Ground-state energy of a 3:1:1 mixture of vortices with Z = 1, 4 and 8 in 2 dimensions

Classical vortices of the species P, Q and R, with charges Z = 1, 4 and 8, fill a plane in the proportions 3:1:1. The pair energy is −Z_i Z_j ln r. A rigid background of charge density −1 neutralizes them, so a formula unit takes the area 15. Bound E₀, the infimum of the energy per formula unit P₃QR over all periodic arrangements, with any cell.

Bounds are rounded outwards (lower ones down, upper ones up). Gaps and other differences come from the printed bounds.

Spread each charge over a disc of radius a. That can only lower the repulsions, and the smeared system's field energy is nonnegative. Undoing the self-energy and the change in the background's attraction leaves (Z²/2)(ln a − 1/4) − πZa²/4 per particle (Onsager, Lieb and Narnhofer). With one radius for all, the best area is ΣZ²/ΣZ = 83/15, so a = 1.327 and E₀ ≥ −19.38 (bounds use the unrounded a). It's better to let each cover just the background that it neutralizes, which gives Z²(½ ln a − 3/8):
species | a | bound per particle | number
P | 0.56419 | −0.66119 | 3
Q | 1.1284 | −5.03375 | 1
R | 1.5958 | −9.04462 | 1
The sum is E₀ ≥ −16.0620.

Neutral crystals can coexist as thick slabs, and their energies add. The table gives Ewald energies per particle. It has the pure crystals and the best compounds tried (overall or for this composition), whose free parameters are tuned within a range.
formula | structure type | if unmixed | change | value, at most
P | triangular | – | – | −0.660558
Q | triangular | – | – | −5.023761
R | triangular | – | – | −9.004693
PQ | checkerboard | −2.842160 | −0.00070 | −2.842856
PQ₂ | double rows (b/a = 3.73) | −3.569360 | 0.00045 | −3.568906
P₂Q | double rows (b/a = 2.6) | −2.114959 | −0.00032 | −2.115279
P₆R | triangles in triangles | −1.852577 | −0.0044 | −1.856996
The lowest combination with the right composition is Q + (1/2) R + (1/2) P₆R, with E ≤ −16.0255. Here P₆R is p6mm with a = 4.021, R at (0, 0), P at (0.422, 0.844). This state is 0.0365 above the better smearing bound. Overlaps account (from unrounded values) for 0.3% (P–P), 1.9% (P–R), 3.5% (Q–Q) and 6.9% (R–R), and field energy for the rest.

More generally, replace each pair energy by a smooth h_ij(r) that is no larger. If the matrix of Fourier transforms ĥ_ij(k) is positive semidefinite, the sum of h over all pairs and self-pairs is a sum of squares over k, so keeping k = 0 alone gives E₀ ≥ [Σ n_i n_j ∫(h_ij − v_ij)/15 − Σ n_i h_ii(0)]/2, where n = 3, 1, 1 and v_ij is the true pair energy. A semidefinite program takes h_ij as a Gaussian-smoothed pair energy plus a polynomial in r² times a Gaussian, and interval arithmetic verifies it. Its dual is the relaxed optimum, a set of neighbour shells (uncertified, and counted only above 0.02 neighbours) that no crystal need have. The uniform discs aren't among these functions, which is why a low degree can do worse. The table has the nearest shell of the pairs with R. Gaps are relative to ΣZ² = 83, the coupling of a formula unit.
method | R around P | R around Q | R around R | lower bound | gap | seconds (per Gaussian width)
one radius | – | – | – | −19.38 | 4.0% | –
own radii | – | – | – | −16.0620 | 0.044% | –
degree 3 | – | 1.85×10⁷ at 5.22 | – | −16.471 | 0.54% | 0.5
degree 7 | 1.85 at 2.09 | 1.15 at 2.67 | 3.3 at 3.13 | −16.0712 | 0.055% | 0.8
degree 15 | 1.84 at 2.08 | 1.2 at 2.64 | 2.77 at 3.10 | −16.0454 | 0.024% | 1.4
degree 25 | 1.8 at 2.08 | 1.32 at 2.63 | 2.7 at 3.10 | −16.0447 | 0.023% | 2.9
So −16.0447 ≤ E₀ ≤ −16.0255. For comparison, Q has 6 Q around Q at 2.15; R has 6 R around R at 3.04; P₆R has 2 P around P at 1.07, 2 R around P at 2.08 and 6 R around R at 4.02.

Do the species mix? For one species with Z = 1 at density 1, the same method proves an energy ε of at least −0.6605588 per particle. By scaling, a fully separated state, whatever its crystals, has E ≥ Σ n Z²(ε + ¼ ln Z) ≥ −16.0102, and the pure crystals above give E ≤ −16.0101. The combination above is lower, so mixing saves between 0.0153 and 0.0346 per formula unit.